Band bottom of a body-centred cubic array of antidots with space group I4̄3d

A particle in the infinite continuum has H = −∇²/(4π²) + V. The cell is spanned by perpendicular vectors of length 1, with the extra translation (1/2, 1/2, 1/2). With centres in fractional coordinates, V = 3 in balls of radius 0.15 centred at (0, 1/4, 3/8), (0, 3/4, 1/8), (1/8, 0, 3/4), (1/4, 3/8, 0), (1/4, 5/8, 1/2) and (3/8, 0, 1/4); and V = 0 elsewhere. Bound its least energy E₀.

Bounds are rounded outwards (lower ones down, upper ones up), and each term in a sum's upper bound is rounded up. Percentage widths come from the printed numbers.

The balls fill f = 12×(4π/3)×0.15³ ≈ 0.169646 of the cell. So ⟨V⟩ ≈ 0.5089, its variance is σ² ≈ 1.268, and 0 ≤ E₀ ≤ 0.509. Wave vectors are listed in the reciprocal basis, so exp(2πi G·r) is periodic for integers G = (h, j, l) with h + j + l even, and |G|² = h² + j² + l². The ground state is periodic, and every wave but the constant has kinetic energy t = |G|² ≥ 2. Temple's bound is ⟨V⟩ − σ²/(2 − ⟨V⟩) ≥ −0.342, no better than min V. Capping all those t at 2 lowers H to 2 + V minus 2 times the projector on the constant. So E is a lower bound if 2 + V − E is positive, with harmonic mean at least 2. At E = 0.212 that mean is 1/(0.169646/4.788 + 0.830354/1.788) ≈ 2.0007.

The Fourier coefficients are V(G) = V f F S, where F = 3(sin x − x cos x)/x³ at x = 2π|G| × radius, and S is the mean of exp(−2πi G·r) over the centres. Let w sum |V(G)|² over a set of equivalent G, so that by Parseval the w total σ². Among the first shells, it vanishes for (1, 1, 0), (2, 0, 0) and (2, 2, 2). Off the constant, H ≥ t, so by the Schur complement any E below 2 with Σ w/(t − E) ≤ ⟨V⟩ − E is a lower bound. Try E = 0.344, with F and w calculated from unrounded values:

G | count | t | x | F | S | w | w/(t − 0.344) ≤
(2, 1, 1) | 24 | 6 | 2.31 | 0.559 | 0.333 + 0.471i | 0.64764 | 0.1146
(2, 2, 0) | 12 | 8 | 2.67 | 0.448 | −0.333 | 0.06926 | 0.0091
(3, 1, 0) | 24 | 10 | 2.98 | 0.352 | −0.471i | 0.1707 | 0.0177
(3, 2, 1) | 48 | 14 | 3.53 | 0.198 | −0.333 | 0.0541 | 0.0040
(4, 0, 0) | 6 | 16 | 3.77 | 0.138 | 0.333 | 0.00328 | 0.0003

The remaining 0.323, or 25% of σ², has t ≥ 18 and adds at most 0.0183. The total, 0.1640, is under ⟨V⟩ − E ≥ 0.1649, so E₀ ≥ 0.344, which beats 0.212.

Now keep all waves below t = Λ, and write [g] for a function's matrix in them. Schur's bound subtracts ([V²] − [V]²)/(Λ − E) from [V]. Capping the kinetic energy at Λ replaces [V] by [1/(Λ + V − E)]⁻¹ − Λ + E, since a positive g is at least [1/g]⁻¹. Either way, E is a lower bound if t plus that matrix has no eigenvalue below E.

waves | Λ | Ritz (upper) | Schur | capped | width/(⟨V⟩ − E₀) | time
1 | 2 | 0.51 | −0.10 | 0.21 | 266% | 3 ms
13 | 4 | 0.51 | 0.17 | 0.30 | 186% | 3 ms
55 | 10 | 0.411 | 0.370 | 0.375 | 32% | 8 ms
141 | 18 | 0.399 | 0.384 | 0.385 | 12% | 48 ms
381 | 34 | 0.3981 | 0.3910 | 0.3913 | 6.0% | 0.5 s
959 | 62 | 0.3961 | 0.3936 | 0.3937 | 2.1% | 8.1 s

So 0.3937 ≤ E₀ ≤ 0.3961. The table's percentages take ⟨V⟩ − E₀ as 0.1128. From 141 waves on, the width falls about as Λ^−1.4. The Ritz state has kinetic energy 0.089, and 10% of its weight in the balls, which fill 17%.

Second-order perturbation theory has Σw/t ≈ 0.1079 + 0.0087 + 0.0171 + 0.0039 + 0.0002, plus at most 0.0180. Its energy, in [0.353, 0.372], is provably too low.

At other strengths:

V scaled by | ⟨V⟩ | capped, one wave | E₀ from 381 waves
−1 | −0.509 | −1.627 | [−0.697, −0.684]
0.25 | 0.127 | 0.095 | [0.1185, 0.1191]
1 | 0.509 | 0.212 | [0.3913, 0.3981]
4 | 2.036 | 0.297 | [0.907, 0.963]